Weighted clusters for the transverse-field Ising antiferromagnet on the J₁–J₂–J₃ square lattice, J = (1, 0.4, 0.3), h = 2.5

Spins 1/2 with Pauli matrices X, Y, Z sit on the infinite J₁–J₂–J₃ square lattice. Its 2D cell has one site (A), and A(1,0) is A shifted by (1,0) cells. Each cell's six bonds form three symmetry classes:
class 1, J₁ = 1: A–A(1,0), A–A(0,1) (first neighbours, making a connected net)
class 2, J₂ = 0.4: A–A(1,1), A–A(1,−1) (second neighbours, making separate nets)
class 3, J₃ = 0.3: A–A(2,0), A–A(0,2) (third neighbours, making separate nets)
H = Σ J ZᵢZⱼ − h Σ Xᵢ counts each bond once, with h = 2.5. Bound the ground-state energy per site, e.

Bounds are rounded outwards (lower ones down, upper ones up). Unless stated otherwise, gaps and percentages come from the printed numbers.

Let z₁, z₂, z₃ be the means of ⟨ZZ⟩ over each class and x that of ⟨X⟩ over the sites. Then e = 2z₁ + 0.8 z₂ + 0.6 z₃ − 2.5 x. A site's X term anticommutes with its half of its bonds, of norm 3.4. Their squares add, so e ≥ −√(2.5² + 3.4²) ≥ −4.2202.

Any state bounds e from above. These repeat a unit along the given cell vectors, perhaps with commuting or disjoint gates on top, so that interval arithmetic can evaluate them on the infinite lattice.
optimized unit | repeated by | e ≤
one unentangled spin | (1,0) (0,1) | −2.5 + 10⁻⁶
one spin with 6 commuting gates exp(−iθSᶻSᶻ), one a bond, in local axes | (1,0) (0,1) | −2.6633
one 16-site cluster | (4,0) (1,4) | −2.6321
one 16-site cluster joined by three 4-site gates | (4,0) (0,4) | −2.6663

For Anderson's cluster bound, spread one cell's total couplings, 2 for z₁, 0.8 for z₂, 0.6 for z₃ and −2.5 for x, over the matching terms in a cluster, to make an operator W. Averaged over its symmetry copies, ⟨W⟩ = e in the ground state, so e ≥ λ for its lowest eigenvalue λ. The weights can be tuned, and other terms added with weights that cancel over equivalent places, since neither changes that average. These are five of 38 clusters tried with tuned weights, each the best trade-off of bound and simplicity in its size range, except III, picked as a weaker contrast:
I, a 5-site simplex with one of its 20 neighbours: A, A(1,0), A(−1,0), A(0,1), A(0,−1), A(−2,0)
II, a square with four of its 24 neighbours: A, A(1,0), A(1,2), A(0,2), A(0,1), A(1,1), A(−1,1), A(2,1)
III, a tetrahedron with four of its 21 neighbours: A, A(2,0), A(1,1), A(1,−1), A(0,1), A(0,−1), A(2,1), A(2,−1)
IV, a triangle with eight of its 20 neighbours: A, A(1,0), A(−1,0), A(0,1), A(0,−1), A(0,2), A(0,−2), A(1,1), A(1,−1), A(−1,1), A(−1,−1)
V, A with its twelve neighbours: A, A(1,0), A(−1,0), A(0,1), A(0,−1), A(1,1), A(1,−1), A(−1,1), A(−1,−1), A(2,0), A(−2,0), A(0,2), A(0,−2)

The table has certified lower bounds on e, with the number of free weights in brackets. The gap is from a row's best bound to the best trial state's energy, relative to that energy's magnitude, 2.6663.
cluster | sites | bonds by class | equal weights | tuned weights | added pair terms | added three-site terms | gap | seconds
I | 6 | 5+4+3 | −2.8751 | −2.7788 (10) | −2.7436 (22) | −2.7430 (64) | 2.9% | 0.3
II | 8 | 9+8+4 | −2.8169 | −2.7462 (7) | −2.6960 (20) | −2.6943 (78) | 1.1% | 1
III | 8 | 8+4+6 | −2.8838 | −2.8737 (2) | −2.8527 (4) | −2.8503 (11) | 6.9% | 0.2
IV | 11 | 14+12+8 | −2.7699 | −2.7135 (14) | −2.6906 (40) | not run | 0.91% | 7
V | 13 | 16+16+10 | −2.7707 | −2.6934 (9) | −2.6883 (27) | not run | 0.83% | 13
On V, tuned weights close 74% of the gap from −2.7707 and added pair terms 4.9%. The 6 sites of I beat the 8 of III by 0.1073.

Number the sites of V from 1 to 13. Each row's terms share its weight evenly.
for | terms | equal weight | mean in a ground state of that W | tuned weight
z₁ | 1–2, 1–3, 1–4, 1–5 | 0.5 | −0.161 | 1.32
z₁ | 2–6, 2–7, 3–8, 3–9, 4–6, 4–8, 5–7, 5–9 | 1 | −0.213 | 0.42
z₁ | 2–10, 3–11, 4–12, 5–13 | 0.5 | −0.212 | 0.26
z₂ | 1–6, 1–7, 1–8, 1–9 | 0.2 | 0.025 | 0.43
z₂ | 2–4, 2–5, 3–4, 3–5 | 0.2 | −0.002 | 0.27
z₂ | 6–10, 6–12, 7–10, 7–13, 8–11, 8–12, 9–11, 9–13 | 0.4 | −0.022 | 0.1
z₃ | 1–10, 1–11, 1–12, 1–13 | 0.24 | −0.088 | 0.41
z₃ | 2–3, 4–5 | 0.12 | −0.145 | 0.15
z₃ | 6–7, 6–8, 7–9, 8–9 | 0.24 | −0.068 | 0.04
x | 1 | −5/26 | 0.906 | −1.48
x | 2, 3, 4, 5 | −10/13 | 0.885 | −0.96
x | 6, 7, 8, 9 | −10/13 | 0.932 | −0.03
x | 10, 11, 12, 13 | −10/13 | 0.962 | −0.03
Equal weights let x be 0.885 on site 2 but 0.962 on the equivalent site 10. Tuning gives these two terms the weights −0.24 and −0.0075, and both means become 0.938 in a mixture of the tuned W's lowest states. With these rounded weights, interval Cholesky factorization proves W ≥ −2.6934, so e ≥ −2.6934.

That optimum still tells apart operators that the lattice makes equivalent. Added terms equalize the sets (a), (b) and (c) in turn, each the best of up to four tried, using five of the 18 further free weights.
set | added terms | mean just before its turn | weight
(a) | Z₇Z₈, Z₆Z₉ | −0.187 | −0.004
(a) | Z₁₁Z₁₂, Z₁₁Z₁₃, Z₁₀Z₁₂, Z₁₀Z₁₃ | 0.182 | 0.004
(b) | Y₁Y₆, Y₁Y₇, Y₁Y₈, Y₁Y₉ | 0.057 | 0.035
(b) | Y₃Y₄, Y₃Y₅, Y₂Y₄, Y₂Y₅ | 0.038 | −0.029
(b) | Y₆Y₁₀, Y₇Y₁₀, Y₈Y₁₂, Y₉Y₁₃, Y₈Y₁₁, Y₉Y₁₁, Y₆Y₁₂, Y₇Y₁₃ | 0.021 | −0.006
(c) | Y₁Y₂, Y₁Y₄, Y₁Y₃, Y₁Y₅ | 0.154 | 0.086
(c) | Y₂Y₆, Y₃Y₈, Y₄Y₆, Y₅Y₇, Y₂Y₇, Y₄Y₈, Y₃Y₉, Y₅Y₉ | 0.150 | −0.14
(c) | Y₂Y₁₀, Y₄Y₁₂, Y₃Y₁₁, Y₅Y₁₃ | 0.164 | 0.054
The 13 earlier weights are now 1.347, 0.348, 0.305, 0.421, 0.278, 0.101, 0.405, 0.171, 0.024, −1.423, −1.062, −0.001, −0.014. With this rounding, W ≥ −2.6887, so e ≥ −2.6887, a gain of 0.0047. With unrounded weights, the three steps bring 58%, 29% and 13% of the gain. The table's −2.6883 comes from a separate certificate, with all 27 free weights tuned to seven decimals.

The best lower bound is the table's entry for V with added pair terms, whose certificate isn't printed. So −2.6883 ≤ e ≤ −2.6663, which is 0.1663 to 0.1883 below the unentangled state's −2.5. Diagonalizing 16 sites with periods (3,2) (2,−4) gives an uncertified −2.6696.
uncertified mean | optimum of cluster V | best trial state | difference × coefficient in e
z₁ | −0.1297 | −0.1432 | −0.0270
z₂ | −0.0265 | 0.0020 | 0.0228
z₃ | −0.0859 | −0.0097 | 0.0457
x | 0.9424 | 0.9503 | −0.0198
The last column adds up to 0.0217, which differs from cluster V's gap of 0.0220 owing to rounding.

Retuning cluster IV, without added terms, at other values of h gives these bounds, beside its uncertified means:
h | e ≥ | z₁ | z₂ | z₃ | x
1 | −1.4025 | −0.25 | 0.01 | −0.23 | 0.76
1.5 | −1.8113 | −0.20 | −0.01 | −0.20 | 0.86
2 | −2.2534 | −0.17 | −0.02 | −0.16 | 0.91
3 | −3.1843 | −0.12 | −0.02 | −0.12 | 0.95
3.5 | −3.6622 | −0.11 | −0.02 | −0.10 | 0.96
4.5 | −4.6308 | −0.09 | −0.02 | −0.08 | 0.97
Used as a trial state at another h, the original ground state has energy e + (−x)(h − 2.5), which can't be below that row's bound. Since e ≤ −2.6663, h = 4.5 gives x ≤ (−4.6308 + 2.6663)/(−2) ≤ 0.983 and h = 1.5 gives x ≥ (−1.8113 + 2.6663)/1 ≥ 0.855.